Driven two-photon Jaynes–Cummings model with a Stark term: second level of a sector

A doublet (σz = ±1, σ₊ = σ₋† = |↑⟩⟨↓|) couples to an untruncated oscillator a. In units of a's quantum,
H = a†a + 2.5σz + 0.25σz a†a + 0.6(a²σ₊ + a†²σ₋) + 0.25(σ₊ + σ₋).
Enclose the second-lowest eigenvalue E among the states that H connects to |0,↓⟩ (no quanta).

Bounds are rounded outwards (lower ones down, upper ones up). Gaps and percentage errors come from the printed numbers.

a²σ₊ annihilates |0,↓⟩, and σ₊ and a†²σ₋ alternately generate |0,↓⟩, |0,↑⟩, |2,↓⟩, |2,↑⟩, |4,↓⟩, …. In this chain d(n) = ⟨n|H|n⟩ and β(n) = ⟨n−1|H|n⟩², counting sites from 0.
|2j,↓⟩: d(2j) = 2j − 2.5 − 0.25(2j) = 1.5j − 2.5, β(2j) = 0.36(2j)(2j−1).
|2j,↑⟩: d(2j+1) = 2j + 2.5 + 0.25(2j) = 2.5j + 2.5, β(2j+1) = 0.0625.
Thus d = −2.5, 2.5, −1, 5, 0.5, 7.5, 2, 10, … and β = 0, 0.0625, 0.72, 0.0625, 4.32, 0.0625, 10.8, 0.0625, ….

For any weight q > 0, a link can lower the energy by at most qψ(n)² + (β/q)ψ(n−1)², by a completed square. So H ≥ diag R, with R(n) = d(n) − q(n) − β(n+1)/q(n+1) and q(0) = 0. For the tail, q(2j) = 0.4(2j) and q(2j+1) = 2.5 give
R(2j) = 1.5j − 2.5 − 0.4(2j) − 0.025 = 0.7j − 2.525,
R(2j+1) = 2.5j + 2.5 − 2.5 − 0.9(2j+1) = 0.7j − 0.9.
Beyond site 4, R(n) ≥ R(6) = −0.425 ≥ x = −1.21, so there the pivots of H − x, eliminated inwards by p(n) = d(n) − x − β(n+1)/p(n+1), are at least q(n). From q(5) = 2.5, rounding down:
p(4): 1.71 − 0.0625/2.5 → 1.685
p(3): 6.21 − 4.32/1.685 → 3.646
p(2): 0.21 − 0.0625/3.646 → 0.192
p(1): 3.71 − 0.72/0.192 → −0.04
p(0): −1.29 + 0.0625/0.04 → 0.272
With one negative pivot, Sylvester's law of inertia allows at most one level below x, so E ≥ −1.21.

Cutting the chain after site 4 can only raise each level (Ritz). At x = −1.207, rounding up:
p(4): 1.707 → 1.707
p(3): 6.207 − 4.32/1.707 → 3.677
p(2): 0.207 − 0.0625/3.677 → 0.191
p(1): 3.707 − 0.72/0.191 → −0.062
p(0): −1.293 + 0.0625/0.062 → −0.284
Two are negative, so E < −1.207.

Likewise, with more digits and enough sites to converge, for levels 1 to 3:
level | uncoupled | lower | upper
1 | −2.5 | −2.5138 | −2.5137
2 | −1 | −1.2087 | −1.2086
3 | 0.5 | −0.3216 | −0.3215
Levels 2 and 3 stay at least 0.887 apart.

Levels 1 to 3 have the mean spacing D ≈ 1.10. Each row is a separate certificate, whose pivots keep more digits than the worked ones.
last site kept | lower (pivots) | upper (chain cut there) | gap/D | time
1 | −1.83 (tail) | 2.52 | 4.0 | 2 ms
2 | −1.217 | −1.192 | 0.023 | 2 ms
3 | −1.2095 | −1.2020 | 0.0068 | 2 ms
5 | −1.208721 | −1.208669 | 4.7e-5 | 2 ms
6 | −1.20869990 | −1.20869951 | 3.5e-7 | 3 ms
8 | −1.2086996499 | −1.2086996494 | 4.5e-10 | 3 ms
(tail): set by the least R further out.

The uncertified eigenvector's largest weights are 93.9% on |2,↓⟩ and 4.8% on |0,↑⟩, with ⟨a†a⟩ ≈ 1.91 and ⟨σz⟩ ≈ −0.895. Second-order perturbation theory about site 2 gives −1 − 0.72/3.5 − 0.0625/6 ≈ −1.21613, which is too low by 0.68% of D.